Ground-state conditions on ⟨ZZ⟩ for the transverse-field Ising antiferromagnet on a five-coordinated trigonal net, J = (1, 1, 1), h = 3

Spins 1/2 with Pauli matrices X, Y, Z sit on an infinite five-coordinated trigonal net. Its 3D cell has six sites (A1 to A6), and A5(−1,0,0) is A5 shifted by (−1,0,0) cells. Each cell's 15 bonds form three symmetry classes:
class 1, J₁ = 1: A1–A5(−1,0,0), A2–A4(0,0,−1), A3–A6(−1,1,1) (making dimers)
class 2, J₂ = 1: A1–A3, A1–A4, A2–A5, A2–A6, A3–A4, A5–A6 (making triangles)
class 3, J₃ = 1: A1–A2, A1–A6(−1,1,0), A2–A3(0,−1,−1), A3–A5(−1,1,0), A4–A5, A4–A6(0,1,1) (making hexagons)
H = Σ J ZᵢZⱼ − h Σ Xᵢ counts each bond once, with h = 3. Bound z₂, the mean of ⟨ZZ⟩ over the class-2 bonds, from both sides, for every periodic state that has the least energy per site, e.

Bounds and ranges are rounded outwards (lower ends down, upper ends up). Widths and percentages come from the printed numbers.

Let z₁, z₂, z₃ be the means of ⟨ZZ⟩ over each class and x that of ⟨X⟩ over the sites. Then e = 0.5 z₁ + z₂ + z₃ − 3x. A ground state is stationary, ⟨[H, O]⟩ = 0 for any local O. It is also stable, ⟨P†[H, P]⟩ ≥ 0, as no local operator P can lower its energy (Bratteli–Kishimoto–Robinson). Both conditions are linear in the state, so they survive averaging over symmetries.

Call A1 site 0 and its neighbours A5(−1,0,0), A3, A4, A2, A6(−1,1,0) sites 1 to 5. Then
  [H, Z₀]/2i = 3Y₀
  [H, Y₀]/2i = −3Z₀ − X₀Z₁ − X₀Z₂ − X₀Z₃ − X₀Z₄ − X₀Z₅
For P = aZ₀ + ibY₀, stability reads a²(3x) + 2ab(3) + b²(3x − z₁ − 2z₂ − 2z₃) ≥ 0 for all real a and b. So x > 0 and, since |⟨ZZ⟩| ≤ 1, the determinant gives 3x² + 5x ≥ 3. That alone proves x ≥ 0.468.
Stationarity of Y₀Z₁, with equivalent strings merged, is
  −x + 3⟨Y₀Y₁⟩ − 3z₁ − 2⟨X₀Z₁Z₂⟩ − 2⟨X₀Z₁Z₄⟩ = 0.

Any state bounds e from above. These repeat a unit along the given cell vectors, perhaps with commuting or disjoint gates on top, so that interval arithmetic can evaluate them on the infinite lattice.
optimized unit | repeated by | e ≤
24 unentangled spins | (1,1,1) (1,−1,−1) (0,1,−1) | −3.0062
six spins with 15 commuting gates exp(−iθSᶻSᶻ), one a bond, in local axes | (1,0,0) (0,1,0) (0,0,1) | −3.1833
one 12-site cluster | (1,0,0) (1,−1,1) (0,1,1) | −3.1151
one 12-site cluster joined by three 4-site gates | (1,0,0) (0,1,2) (0,1,0) | −3.1757

The matrix ⟨P†Q⟩ over any list of operators is positive semidefinite in every state. A ground state averaged over symmetries keeps its energy, so entries can be equated under translations and 12 point operations, and many vanish or coincide by spin symmetries and time reversal. Optimizing over the remaining entries, or moments, is a semidefinite program, whose dual certificate is verified in interval arithmetic. The list is centred on A1, with 1 included, and reach is the sum of an operator's sites' distances from the centre, in bonds. This positivity uses X, Y, Z to reach 3 (174); H's own bond strings to reach 3 (24); other Pauli strings on bonds to reach 2 (48). Stability uses X, Y, Z to reach 1 (18); bond strings to reach 1 (45). The equations come from those short products O of two listed operators whose commutator needs no new moment. Each row minimizes and maximizes z₂, and also e where no trial energy is assumed.
row | constraints | moments | equations | z₂ | width, of the possible 2 | e | seconds for z₂
1 | positivity, and e at most the unentangled state's | 1286 | 0 | −0.305 to 0.108 | 21% | ≥ −3.2097 | 3
2 | positivity, and e at most the best trial state's | 1286 | 0 | −0.219 to −0.067 | 7.6% | ≥ −3.2097 | 3
3 | positivity and stationarity, with no trial state | 1286 | 32 | −0.334 to 0.826 | 58% | −3.2096 to 3.4377 | 3
4 | row 3, and stability for P on one site | 1286 | 32 | −0.206 to −0.036 | 8.5% | −3.2096 to −3.0111 | 3
5 | row 3, and stability for sums of one-site operators | 1286 | 32 | −0.184 to −0.106 | 3.9% | −3.2096 to −3.1321 | 4
6 | row 5, with bond strings in those sums | 1449 | 59 | −0.160 to −0.123 | 1.9% | −3.2092 to −3.1816 | 6
7 | row 6 without stationarity | 1449 | 0 | −0.180 to −0.112 | 3.4% | −3.2097 to −3.1767 | 6
8 | row 6, and e at most the best trial state's | 1449 | 59 | −0.160 to −0.123 | 1.9% | ≥ −3.2092 | 7
9 | row 8 with longer lists | 3382 | 301 | −0.156 to −0.129 | 1.4% | ≥ −3.2088 | 50

Row 9 takes H's own bond strings to reach 5 (77) for positivity and X, Y, Z to reach 2 (66); bond strings to reach 2 (54) for stability. The trial energy alone (row 2) leaves a window of 0.152, stability and stationarity alone (row 6) leave 0.037, and together (row 8) they leave 0.037. With no wavefunction at all, the conditions prove e ≤ −3.1816, which beats the unentangled state but not the best one.

The rows' certificates aren't printed. Row 9 gives the best lower bound on e, and a trial state the best upper one. So −3.2088 ≤ e ≤ −3.1833, which is 0.1771 to 0.2026 below the unentangled state's −3.0062. Diagonalizing 12 sites with periods (1,0,0) (1,−1,1) (0,1,1) gives an uncertified −3.1851.
The result is −0.156 ≤ z₂ ≤ −0.129, from row 9. The unentangled state has −0.047, which is ruled out, and the best trial state has −0.118, which is ruled out. Row 8 also bounds other symmetry-averaged means:
mean | proved range
z₁ | −0.216 to −0.139
z₃ | −0.234 to −0.156
x | 0.901 to 0.941
ZZ on A1–A5 (2 steps apart) | 0.022 to 0.127
ZZ on A1–A2(−1,0,0) (2 steps apart) | −0.016 to 0.066
ZZ on A1–A5(−1,0,−1) (3 steps apart) | −0.136 to 0.099

At other fields, row 6 needs no trial state to give:
h | z₂ | e | width of e's range, relative to its lower end
1 | −0.327 to 0.108 | −1.7590 to −1.2758 | 27%
2 | −0.272 to −0.118 | −2.3441 to −2.2295 | 4.9%
4 | −0.114 to −0.103 | −4.1543 to −4.1452 | 0.22%
5 | −0.091 to −0.087 | −5.1230 to −5.1190 | 0.078%
7 | −0.066 to −0.064 | −7.0879 to −7.0867 | 0.017%